Sturmian bounds for Li₂H₅¹⁰⁺ as a piece of the diamond lattice

Nuclei 1–7, of charges 1, 1, 3, 1, 3, 1, 1, are fixed at (0,0,0), (1,1,1), (2,2,0), (3,3,1), (4,4,0), (5,5,1) and (6,6,0), in units of 0.5/√3. An electron in ℝ³, at distances r₁, …, r₇ from them, has H = −½Δ − 1/r₁ − 1/r₂ − 3/r₃ − 1/r₄ − 3/r₅ − 1/r₆ − 1/r₇ in atomic units. We enclose its ground energy E.

Bounds are rounded outwards (lower ones down, upper ones up), and the ratios Mv/v up for E's lower bound and down for its upper one. Gaps and percentages of −E come from the printed bounds.

The point group C₂v makes the sites within {1,7}, {2,6} and {3,5} equivalent. The table gives the distances Rᵢⱼ, the potential of the other charges Zⱼ, and ⟨H⟩ (rounded up) in each nucleus's own 1s orbital. Distances, overlaps and matrices are shown rounded, but used unrounded.
site | to 1 | to 2 | to 3 | to 4 | to 5 | to 6 | to 7 | Σ Zⱼ/Rᵢⱼ | 1s energy
1 | 0 | 0.5 | 0.816 | 1.26 | 1.63 | 2.06 | 2.45 | 9.20 | −6.92
2 | 0.5 | 0 | 0.5 | 0.816 | 1.26 | 1.63 | 2.06 | 12.7 | −7.83
3 | 0.816 | 0.5 | 0 | 0.5 | 0.816 | 1.26 | 1.63 | 10.3 | −14.1
4 | 1.26 | 0.816 | 0.5 | 0 | 0.5 | 0.816 | 1.26 | 16.0 | −8.75
Site 3 gives E ≤ −14.1, and merging all 11 units of charge gives E ≥ −60.5.

In the inner product of −½Δ + k²/2, k/rᵢ = Σₙ Pᵢₙ/n, where Pᵢₙ projects on the n² Sturmians of shell n about site i (hydrogen orbitals, all with exponent k). So H ≥ −k²/2 exactly when K = Σ ZᵢPᵢₙ/n is at most k (Birman–Schwinger). Past shell N, replacing 1/n by 1/(N+1) raises K and gives a lower bound on E, while replacing it by 0 gives an upper bound. As Σₙ Pᵢₙ = 1, either leaves a finite matrix.

For N = 1, K ≤ 5.5 + ½Σ ZᵢPᵢ₁, and that sum's nonzero eigenvalues are those of Mᵢⱼ = S(Rᵢⱼ)Zⱼ, with the overlap S(R) = (1+kR)e^(−kR). For a positive v, the top one lies between the least and greatest (Mv)ᵢ/vᵢ (Collatz–Wielandt). At k = 7.2, S(0.5) = 0.126, S(0.816) = 0.019, S(1.26) = 0.0012 and the rest are under 0.0005. Here are M, with its columns summed over equivalent sites, and a v:
M | 1,7 | 2,6 | 3,5 | 4 | v | Mv/v
1 | 1.000 | 0.126 | 0.058 | 0.001 | 1 | 1.185
2 | 0.126 | 1.000 | 0.381 | 0.019 | 1 | 1.526
3 | 0.019 | 0.127 | 3.058 | 0.126 | 1 | 3.330
4 | 0.002 | 0.038 | 0.754 | 1 | 1 | 1.795
So K ≤ 5.5 + 3.330/2 ≤ 7.2, and E ≥ −25.92.
For the upper bound, K ≥ Σ ZᵢPᵢ₁. At k = 4, S(0.5) = 0.406, S(0.816) = 0.163, S(1.26) = 0.039, S(1.63) = 0.011, S(2.06) = 0.0024 and S(2.45) = 0.00060. Here are M, with its columns summed over equivalent sites, and a v:
M | 1,7 | 2,6 | 3,5 | 4 | v | Mv/v
1 | 1.001 | 0.408 | 0.521 | 0.039 | 1 | 4.020
2 | 0.408 | 1.011 | 1.336 | 0.163 | 2 | 4.131
3 | 0.174 | 0.445 | 3.488 | 0.406 | 4 | 4.058
4 | 0.079 | 0.326 | 2.436 | 1 | 3 | 4.491
So K reaches 4.020 ≥ 4, and E ≤ −8.

More shells, with k tuned, give these bounds in interval arithmetic. Only functions invariant under C₂v are needed, as the ground state is positive.
N | functions | tail 11/(N+1) | lower | upper | gap/(−E) | time
1 | 4 | 11/2 | −25.0 | −8.2 | 108% | 20 ms
2 | 15 | 11/3 | −18.2 | −11.2 | 45% | 10 ms
3 | 37 | 11/4 | −16.5 | −13.4 | 20% | 20 ms
4 | 73 | 11/5 | −16.0 | −14.5 | 9.7% | 20 ms
6 | 202 | 11/7 | −15.64 | −15.28 | 2.3% | 50 ms
8 | 430 | 11/9 | −15.58 | −15.43 | 0.97% | 0.1 s
12 | 1295 | 11/13 | −15.546 | −15.501 | 0.29% | 1.6 s
14 | 1988 | 11/15 | −15.540 | −15.511 | 0.19% | 3.8 s
From N = 8 to 14 the gap falls like N^−2.9. The upper bound passes site 3's −14.1 by N = 4. An uncertified Ritz calculation in 355 Gaussians gives −15.529.

A cut only misprices the weight beyond it. Here, uncertified, are the N = 14 trial state's weights ⟨Pᵢₙ⟩ in percent, the Gaussians' ⟨1/rᵢ⟩ = −∂E/∂Zᵢ, and the same derivative of the N = 2 lower bound.
site | n=1 | 2 | 3 | 4 | 5 | 6 | n>6 | ⟨1/rᵢ⟩ | at N=2
1 | 0.6 | 4.8 | 16.5 | 25.9 | 21.5 | 12.6 | 18.1 | 0.877 | 1.68
2 | 5.7 | 21.1 | 29.7 | 20.0 | 10.6 | 5.0 | 7.9 | 1.31 | 1.91
3 | 41.1 | 25.6 | 18.3 | 8.7 | 2.7 | 1.3 | 2.3 | 2.38 | 3.33
4 | 33.1 | 44.3 | 15.2 | 4.0 | 1.2 | 0.6 | 1.6 | 2.32 | 2.53
So ⟨−½Δ⟩ ≈ −15.53 + 2×0.877 + 2×1.31 + 6×2.38 + 2.32 ≈ 5.4. Cutting only some sites from 8 shells to 2 drops the lower bound from −15.58 to −16.48 for {1,7} (5.8% of −E), −16.13 for {3,5} (3.5%), −16.05 for {2,6} (3.0%) and −15.63 for {4} (0.32%).

Changing the charge of {3,5}, at N = 8:
charge | E
0.75 | [−6.444, −6.426]
1.5 | [−9.105, −9.074]
2.25 | [−12.157, −12.089]
3 | [−15.58, −15.43]
3.75 | [−19.38, −19.09]
4.5 | [−23.59, −23.08]
E is concave in it, with slope −2⟨1/r₃⟩. So the chords from 3 to 2.25 and 3.75 prove 2.1 ≤ ⟨1/r₃⟩ ≤ 2.64.